Lower bounds from smaller clusters, for charges (−1, −1, −1, +4) of masses (10, 2, 1.5, 1)

Four point charges move in continuous three-dimensional space, with H = Σ pᵢ²/2mᵢ + Σᵢ<ⱼ qᵢqⱼ/rᵢⱼ and ħ = 1. Particles 1 to 4 have charges −1, −1, −1, +4 and masses 10, 2, 1.5, 1. E is the bottom of the spectrum, at zero total momentum. Labels such as 14 name groups of particles. Bound E by splitting H.

Bounds are rounded outwards (lower ones down, upper ones up), with each ν in the sums over pairs rounded down. Gaps, and percentages of them, come from the printed numbers.

If H is split into pieces, E is at least the sum of their ground energies. An attraction −g/r with kinetic energy νk²/2, where the momentum k is conjugate to the separation, has the ground energy −g²/(2ν). An isolated pair has ν = 1/mᵢ + 1/mⱼ:
attracting pairs | g | ν | energy alone
14 | 4 | 1.1 | −80/11
24 | 4 | 1.5 | −16/3
34 | 4 | 5/3 | −4.8

Drop the repulsions (12, 13, 23) and divide each particle's kinetic energy equally among its attractions. Rounded down, the pairs get ν₁₄ = 13/30; ν₂₄ = 5/6; ν₃₄ = 1, so E ≥ −½[16/(13/30) + 16/(5/6) + 16/1] ≥ −36.062. Better, particle 4 gives 0.65 to 14, 0.26 to 24 and 0.09 to 34. Then ν₁₄ = 0.75; ν₂₄ = 0.76; ν₃₄ = 0.7566, and E ≥ −½[16/0.75 + 16/0.76 + 16/0.7566] ≥ −31.767.

At zero total momentum p₁ can be eliminated, and any combination Σcₙpₙ with cⱼ − cᵢ = 1 (and c₁ = 0) is conjugate to the separation of i and j. A semidefinite program picks
k₁₄ = 0.404p₂ + 0.4p₃ + p₄, ν₁₄ = 0.855
k₂₄ = −0.644p₂ + 0.026p₃ + 0.356p₄, ν₂₄ = 1.107
k₃₄ = 0.023p₂ − 0.713p₃ + 0.287p₄, ν₃₄ = 1.236
To three decimals, Σνk² is 0.599p₂² + 0.766p₃² + 1.097p₄² + 0.199p₂·p₃ + 0.2p₂·p₄ + 0.199p₃·p₄, and twice the kinetic energy is 0.6p₂² + 0.767p₃² + 1.1p₄² + 0.2p₂·p₃ + 0.2p₂·p₄ + 0.2p₃·p₄. Unrounded, the latter minus the former is positive semidefinite. So E ≥ −½[16/0.855 + 16/1.107 + 16/1.236] ≥ −23.056.

A triple can also keep part of a repulsion. Each takes a positive part of the kinetic form, which fixes its three ν (rounded here, with their shares of the isolated values; the rest of each is spent in triples that lack that pair). Its energy is at least inf (hφ)/φ for its Hamiltonian h and any φ > 0 (Barta). Here log φ is a polynomial of 255 terms in compactified distances, and Bernstein expansions verify the infimum. With optimized shares:
124: potential −2.2/r₁₄ − 2.64/r₂₄ + 1/r₁₂, with ν₁₄ = 0.5808 (53%), ν₂₄ = 0.9443 (63%), ν₁₂ = 0.2967 (49%). Its pair 14 alone would have −4.167, and the triple is above −6.7719.
134: potential −1.8/r₁₄ − 2.32/r₃₄ + 1/r₁₃, with ν₁₄ = 0.4655 (42%), ν₃₄ = 0.8906 (53%), ν₁₃ = 0.3214 (42%). Its pair 14 alone would have −3.480, and the triple is above −5.2547.
234: potential −1.36/r₂₄ − 1.68/r₃₄ + 1/r₂₃, with ν₂₄ = 0.4258 (28%), ν₃₄ = 0.5970 (36%), ν₂₃ = 0.3304 (28%). Its pair 34 alone would have −2.364, and the triple is above −3.0585.
So E ≥ −6.7719 − 5.2547 − 3.0585 ≥ −15.086.

From above, 200 correlated Gaussians give E ≤ −14.690, in ball arithmetic. Relative to that energy:
pieces | E ≥ | gap | seconds
pairs, equal shares | −36.062 | 145% | –
pairs, tuned shares | −31.767 | 116% | –
pairs, mixed momenta | −23.056 | 57% | 0.03
triples | −15.086 | 2.7% | 69
Thus −15.086 ≤ E ≤ −14.690, from the row for triples. Triples close 95% of the gap that pairs leave.

The rest is uncertified. The triples' own trial energies add up to −15.046, so up to about 10% of their gap comes from bounding them, and the rest from the splitting. With the repulsions dropped, the best triples would give about −22.4. In the Gaussian state the repulsion is 2.37 (12), 2.04 (13) and 1.63 (23), or 72% of the pairs' gap of 8.366. Each triple's mean in that state exceeds its bound. The last column is the loss, relative to |E|, of the best splitting without that triple and its copies.
triple | mean | excess, over all copies | loss without it
124 | −6.6523 | 0.1196 | 20%
134 | −5.1285 | 0.1262 | 17%
234 | −2.9096 | 0.1489 | 12%

The relaxations' optimal ⟨1/r⟩, beside the Gaussian state's:
pairs | coupling | pairs' optimum | triples' optimum | Gaussians
12 | +1 | dropped | 2.3 | 2.37
13 | +1 | dropped | 2.0 | 2.04
14 | −4 | 4.68 | 3.9 | 3.90
23 | +1 | dropped | 1.5 | 1.63
24 | −4 | 3.61 | 2.7 | 2.69
34 | −4 | 3.24 | 2.3 | 2.26